The order of the low levels of Be₂H⁷⁺ (line, R = 1.5 bohr)

Two electrons move in the continuum around fixed nuclei: Be(1), H and Be(2) lie on a line in that order, with spacing R, where R = 1.5. In atomic units Ĥ = h₁ + h₂ + 1/r₁₂, with h = −∇²/2 − 4/r_Be(1) − 1/r_H − 4/r_Be(2). Energies omit the nuclear repulsion, 2·4/1.5 + 16/3 ≈ 10.667. The point group is D∞h, of whose rotations about the z axis only multiples of 45° are used to sort the states. Levels are numbered 1¹Σg⁺, 2¹Σg⁺, … in each sector. How much of their order can be proved?

Bounds are rounded outwards (lower ones down, upper ones up). Gaps come from the printed numbers.

The states of h below −2.58 are counted by the eigenvalues above 1 of its Birman–Schwinger kernel. Expanding that in 1518 Sturmians, with a bound on the rest, shows that eigenvalue number 16 is at most 0.974, so there are only 15: 4×σg + 3×σu + 2×πu + πg + δg. Gaussian orbitals |i⟩ approximate those, and 3×σg + πu + πg + 2×σu more allow for correlation. Bounds on their residuals prove h ≥ Σ eᵢ|i⟩⟨i| − 2.58(1 − P), where P projects on all 24. These are the main ones used below, with their radius about the centre of charge, their mean inverse distance from each kind of centre (which shows where they sit) and their e:

orbital | √⟨r²⟩ | ⟨1/r_Be(1)⟩ | ⟨1/r_H⟩ | e
1σg | 1.54 | 2.16 | 0.68 | −10.015
1σu | 1.55 | 2.17 | 0.67 | −10.012
2σg | 0.992 | 0.73 | 1.55 | −5.315
1πu | 1.65 | 0.66 | 0.72 | −4.099
2σu | 1.4 | 0.85 | 0.90 | −3.930
1πg | 1.8 | 0.72 | 0.61 | −3.808
3σg | 2.3 | 0.66 | 0.51 | −3.572

Without repulsion a configuration has its bare energy, the sum of its e. A state with an electron outside P is only known to lie above −10.015 − 2.58 = −12.595, a ceiling on every bound from these orbitals. Bazley's projection restores part of the repulsion: by Cauchy–Schwarz, 1/r₁₂ is at least the operator that is (Q r₁₂ Q)⁻¹ on a set Q of configurations and 0 elsewhere, so that replacement lowers every level. Here Q holds all 576 products, and the true Ĥ in the same space gives upper bounds (15 s). Each gap is relative to the level's distance below the one-electron ion at −10.009.

level | leading configuration (uncertified) | its bare energy | lower | upper | gap
1¹Σg⁺ | (1σg)² 50% | −10.015 − 10.015 = −20.030 | −19.691 | −19.678 | 0.13%
1³Σu⁺ | 1σg 1σu over 99% | −10.015 − 10.012 = −20.027 | −19.691 | −19.678 | 0.13%
2¹Σg⁺ | (1σu)² 49% | −10.012 − 10.012 = −20.024 | −17.931 | −17.663 | 3.5%
1¹Σu⁺ | 1σg 1σu 98% | −10.015 − 10.012 = −20.027 | −17.931 | −17.663 | 3.5%
1³Σg⁺ | 1σg 2σg 97% | −10.015 − 5.315 = −15.330 | −14.707 | −14.693 | 0.30%
2³Σu⁺ | 1σu 2σg 97% | −10.012 − 5.315 = −15.327 | −14.702 | −14.687 | 0.32%
2¹Σu⁺ | 1σu 2σg 95% | −10.012 − 5.315 = −15.327 | −14.673 | −14.647 | 0.56%
3¹Σg⁺ | 1σg 2σg 95% | −10.015 − 5.315 = −15.330 | −14.672 | −14.645 | 0.58%
1³Πu | 1σg 1πu 75% | −10.015 − 4.099 = −14.114 | −13.658 | −13.644 | 0.39%
1¹Πg | 1σu 1πu 72% | −10.012 − 4.099 = −14.111 | −13.654 | −13.640 | 0.39%
1³Πg | 1σu 1πu 75% | −10.012 − 4.099 = −14.111 | −13.653 | −13.640 | 0.36%
1¹Πu | 1σg 1πu 73% | −10.015 − 4.099 = −14.114 | −13.652 | −13.638 | 0.39%
2³Σg⁺ | 1σg 3σg 50% | −10.015 − 3.572 = −13.587 | −13.290 | −13.272 | 0.55%
3³Σu⁺ | 1σu 3σg 50% | −10.012 − 3.572 = −13.584 | −13.287 | −13.269 | 0.55%
3¹Σu⁺ | 1σu 3σg 53% | −10.012 − 3.572 = −13.584 | −13.278 | −13.268 | 0.31%
4¹Σg⁺ | 1σg 3σg 54% | −10.015 − 3.572 = −13.587 | −13.275 | −13.265 | 0.31%
4³Σu⁺ | 1σg 2σu 83% | −10.015 − 3.930 = −13.945 | −13.260 | −13.225 | 1.1%
3³Σg⁺ | 1σu 2σu 83% | −10.012 − 3.930 = −13.942 | −13.259 | −13.223 | 1.1%
4¹Σu⁺ | 1σg 2σu 91% | −10.015 − 3.930 = −13.945 | −13.195 | −13.102 | 3.0%
5¹Σg⁺ | 1σu 2σu 92% | −10.012 − 3.930 = −13.942 | −13.192 | −13.098 | 3.0%
2³Πg | 1σg 1πg 70% | −10.015 − 3.808 = −13.823 | −13.107 | −13.063 | 1.4%
2³Πu | 1σu 1πg 70% | −10.012 − 3.808 = −13.820 | −13.106 | −13.062 | 1.4%

The same calculation puts every other level at −13.058 or above, so exactly 9·1 + 2·2 + 7·3 + 4·6 = 58 states lie lower, counting each level's spin and spatial degeneracy. The proved order is {1¹Σg⁺, 1³Σu⁺} < {2¹Σg⁺, 1¹Σu⁺} < {1³Σg⁺, 2³Σu⁺} < {2¹Σu⁺, 3¹Σg⁺} < {1³Πu, 1¹Πg, 1³Πg, 1¹Πu} < {2³Σg⁺, 3³Σu⁺, 3¹Σu⁺, 4¹Σg⁺} < {4³Σu⁺, 3³Σg⁺} < {4¹Σu⁺, 5¹Σg⁺, 2³Πg, 2³Πu}, with overlapping enclosures in braces. Repulsion puts 3¹Σu⁺ below 4¹Σu⁺, although 1σu 3σg starts 0.361 above 1σg 2σu.

Separate Temple–Lehmann bounds with correlated Gaussians narrow 1¹Σg⁺ to [−19.6786329, −19.6786257], 1³Σu⁺ to [−19.6786456, −19.6786167], 2¹Σg⁺ to [−17.680522, −17.680500] and 1¹Σu⁺ to [−17.6805484, −17.6805185].

Where one configuration makes up at least half of both a triplet and a singlet of the same symmetry, the best of these enclosures test Hund's rule. The means are those of the pure configuration in each spin:

configuration | levels | ⟨r₁₂⟩ | ⟨1/r₁₂⟩ | singlet − triplet | lower level
1σg 1σu | 1³Σu⁺, 1¹Σu⁺ | 3.01, 0.548 | 0.337, 2.50 | [1.9980683, 1.9981271] | triplet
1σg 2σg | 1³Σg⁺, 3¹Σg⁺ | 1.74, 1.71 | 0.666, 0.738 | [0.021, 0.062] | triplet
1σu 2σg | 2³Σu⁺, 2¹Σu⁺ | 1.74, 1.71 | 0.668, 0.733 | [0.014, 0.055] | triplet
1σg 1πu | 1³Πu, 1¹Πu | 2.08, 2.04 | 0.623, 0.681 | [−0.008, 0.020] | undecided
1σu 1πu | 1³Πg, 1¹Πg | 2.07, 2.05 | 0.624, 0.679 | [−0.014, 0.013] | undecided
1σg 3σg | 2³Σg⁺, 4¹Σg⁺ | 2.50, 2.48 | 0.559, 0.640 | [−0.003, 0.025] | undecided
1σu 3σg | 3³Σu⁺, 3¹Σu⁺ | 2.50, 2.49 | 0.560, 0.639 | [−0.009, 0.019] | undecided
1σg 2σu | 4³Σu⁺, 4¹Σu⁺ | 1.89, 1.84 | 0.717, 0.848 | [0.030, 0.158] | triplet
1σu 2σu | 3³Σg⁺, 5¹Σg⁺ | 1.89, 1.85 | 0.714, 0.850 | [0.031, 0.161] | triplet